The saturation field of the Hubbard model on the square lattice of columnar dimers

Spin-½ electrons move on an infinite two-dimensional lattice with sites A and B in each cell. Each cell's bonds, with the far end's cell offset in brackets, are of three types:
  α (dimers): A–B, with t = 1
  β (between dimers): B–A(1,0), with t = 0.8
  γ (between dimers): A–A(0,1), B–B(0,1), with t = 0.8
Each site has four bonds.

  H = −Σ_bonds t T_ij + Σ_sites (U/2) q_i²,

with T_ij = Σ_σ (c†_iσ c_jσ + h.c.) and q_i = n_i − 1. Here U = 5. There is n = 1 electron per site. A field adds −ω times the total Sᶻ. What is the least ω = ω_c at which the state with all spins up is a ground state?

Bounds are rounded outwards (lower ones down, upper ones up), and Lanczos's values of Δ up. Percentages come from the printed bounds.

A lower bound on ω_c. The polarized state cannot hop, and is an eigenstate of H with energy 0 per site. If one flipped spin changes H by Δ, a dilute gas of them wins for ω < −Δ. Apply S⁻_A − S⁻_B, summed over the cells R with phase exp(ik·R) at k = (0, π). Lanczos's recursion from this state has the diagonal elements 0, 5, 5, 5, 5 and squared couplings 11.68, 5248/365, ≈10.939, ≈12.512. Numbers marked ≈ are rounded from exact fractions, which the later steps use. Two vectors give Δ = 2.5 − √(6.25 + 11.68) ≤ −1.7343, and further ones −2.2289, −2.3703 and −2.4240.
A larger basis has every configuration, up to translation, that H reaches in a few steps from a flip within one site. With 122 of them, the lowest Δ is about −1.170 at k = (0, 0), −1.852 at (0, π/2), −2.447 at (0, π), −1.849 at (2π/3, 2π/3), −0.728 at (π, 0), −1.333 at (π, π/2) and −1.874 at (π, π). At k = (0, π) the proved bounds are:
steps | configurations | ω_c is at least
1 | 10 | 1.7343
2 | 26 | 2.2302
3 | 50 | 2.3779
4 | 82 | 2.4281
6 | 170 | 2.4536
9 | 362 | 2.4579
12 | 626 | 2.4582
The flip can also fall apart. A hole at k = (0, π) changes H by at most −0.9000, and a distant down electron at k = (0, 0) by at most −0.9000, so ω_c ≥ 1.8, which is no better.

An upper bound. Spread the terms of one cell of H − ωSᶻ over equivalent places in a cluster operator h, or in several (I, II, …). The whole is then a positive sum of symmetric copies of these, so if all spins up is lowest in each, it is an exact ground state. The table has the least ω for which this was proved, with each type of term's total shared equally and with the shares optimized. In equal sharing, each of several clusters counts once for every symmetric copy that it has per cell. All sites are equivalent. Sites are named by position, so B10 is site B of cell (1,0).
row | sites | bonds | equal weights | optimized | excess over 2.4582 | seconds
(a) | A00 B00; B00 A10; A00 A01 | 1α; 1β; 1γ | 5.882 | 4.745 | 93% | 0.1
(b) | A00 B00 A01; A00 B00 A10 | 1α 1γ; 1α 1β | 5.483 | 4.077 | 66% | 0.2
(c) | A00 B00 B01 A10 | 1α 1β 1γ | 5.560 | 3.715 | 51% | 0.1
(d) | A00 B00 A01 B01 A10 | 2α 1β 2γ | 4.102 | 3.527 | 43% | 0.3
(e) | B00 A01 B01 B02 A11 | 1α 1β 2γ | 5.663 | 3.453 | 40% | 0.2
(f) | A00 B00 A01 B01 A10 A11 | 2α 2β 3γ | 3.738 | 3.369 | 37% | 0.6
(g) | A00 B00 A01 B01 B02 A11 | 2α 1β 3γ | 4.750 | 3.315 | 35% | 1
(h) | A00 B00 A01 B01 A02 B02 A11 | 3α 1β 4γ | 4.814 | 3.220 | 31% | 2

Row (a), with sites numbered from 1 as listed, has bonds α 12 in I, β 12 in II and γ 12 in III. At ω = 4.75, take
  h on I = −T_12 + 1.471(q_1² + q_2²)/2 − 2.794(Sᶻ_1 + Sᶻ_2)/2.
  h on II = −0.8 T_12 + 1.177(q_1² + q_2²)/2 − 2.235(Sᶻ_1 + Sᶻ_2)/2.
  h on III = −1.6 T_12 + 2.352(q_1² + q_2²)/2 − 4.471(Sᶻ_1 + Sᶻ_2)/2.
All spins up has −1.397, −1.1175 and −2.2355. With Sᶻ lower by ½, 1, 3/2, … the lowest levels exceed that by about 0.43, 0.002, 1.83, 2.79 on I; 0.35, 0.001, 1.46, 2.24 on II; 0.69, 0.002, 2.93, 4.47 on III. So ω_c ≤ 4.75. The table's 4.745 has a separate certificate, not shown, with less rounded coefficients.

Row (b) has bonds α 12, γ 13 in I and α 12, β 23 in II. At ω = 4.08, take
  h on I = −0.667 T_12 − 1.6 T_13 + 2.389 q_1² − 0.209 q_2² + 1.153 q_3² − 2.719 Sᶻ_1 − 0.768 Sᶻ_2 − 1.953 Sᶻ_3.
  h on II = −0.333 T_12 − 0.8 T_23 − 0.104 q_1² + 1.195 q_2² + 0.576 q_3² − 0.384 Sᶻ_1 − 1.36 Sᶻ_2 − 0.976 Sᶻ_3.
All spins up has −2.72 and −1.36. The levels exceed that by about 0.0003, 0.0009, 0.38, 0.97, 4.13, 5.44 on I; 0.0008, 0.001, 0.19, 0.48, 2.06, 2.72 on II. So ω_c ≤ 4.08. The table's 4.077 has a separate certificate.

Row (f) has bonds α 12 34, β 25 46, γ 13 24 56. At ω = 3.37, take
  h = −(T_12 + T_34)/2 − 0.8(T_25 + T_46)/2 − 0.281 T_13 − 1.284 T_24 − 0.035 T_56 + 0.971(q_1² + q_3²)/2 + 3.747(q_2² + q_4²)/2 + 0.282(q_5² + q_6²)/2 − 1.515(Sᶻ_1 + Sᶻ_3)/2 − 4.421(Sᶻ_2 + Sᶻ_4)/2 − 0.804(Sᶻ_5 + Sᶻ_6)/2.
All spins up has −3.37. The levels exceed that by about 0.14, 0.0004, 0.28, 0.34, 0.64, 0.70, 1.43, 1.63, 2.69, 2.95, 5.74, 6.74. So ω_c ≤ 3.37. The table's 3.369 has a separate certificate.

Row (g) has bonds α 12 34, β 46, γ 13 24 45. At ω = 3.32, take
  h = −0.103 T_12 − 0.897 T_34 − 0.8 T_46 − 0.114 T_13 − 0.809 T_24 − 0.677 T_45 − 0.07 q_1² + 0.589 q_2² + 0.659 q_3² + 3.042 q_4² + 0.352 q_5² + 0.428 q_6² − 0.217 Sᶻ_1 − 0.883 Sᶻ_2 − Sᶻ_3 − 3.1 Sᶻ_4 − 0.644 Sᶻ_5 − 0.796 Sᶻ_6.
All spins up has −3.32. The levels exceed that by about 0.001, 0.002, 0.06, 0.22, 0.68, 0.85, 1.39, 1.60, 2.19, 2.42, 5.68, 6.64. So ω_c ≤ 3.32. The table's 3.315 has a separate certificate.

Row (h) is best, and equal weights reach only 3.738. Result: 2.4582 ≤ ω_c ≤ 3.22. So no larger complex can lie more than 0.7618 per flip below the best of the trial states. The upper bound comes from row (h), by a separate certificate that is not shown.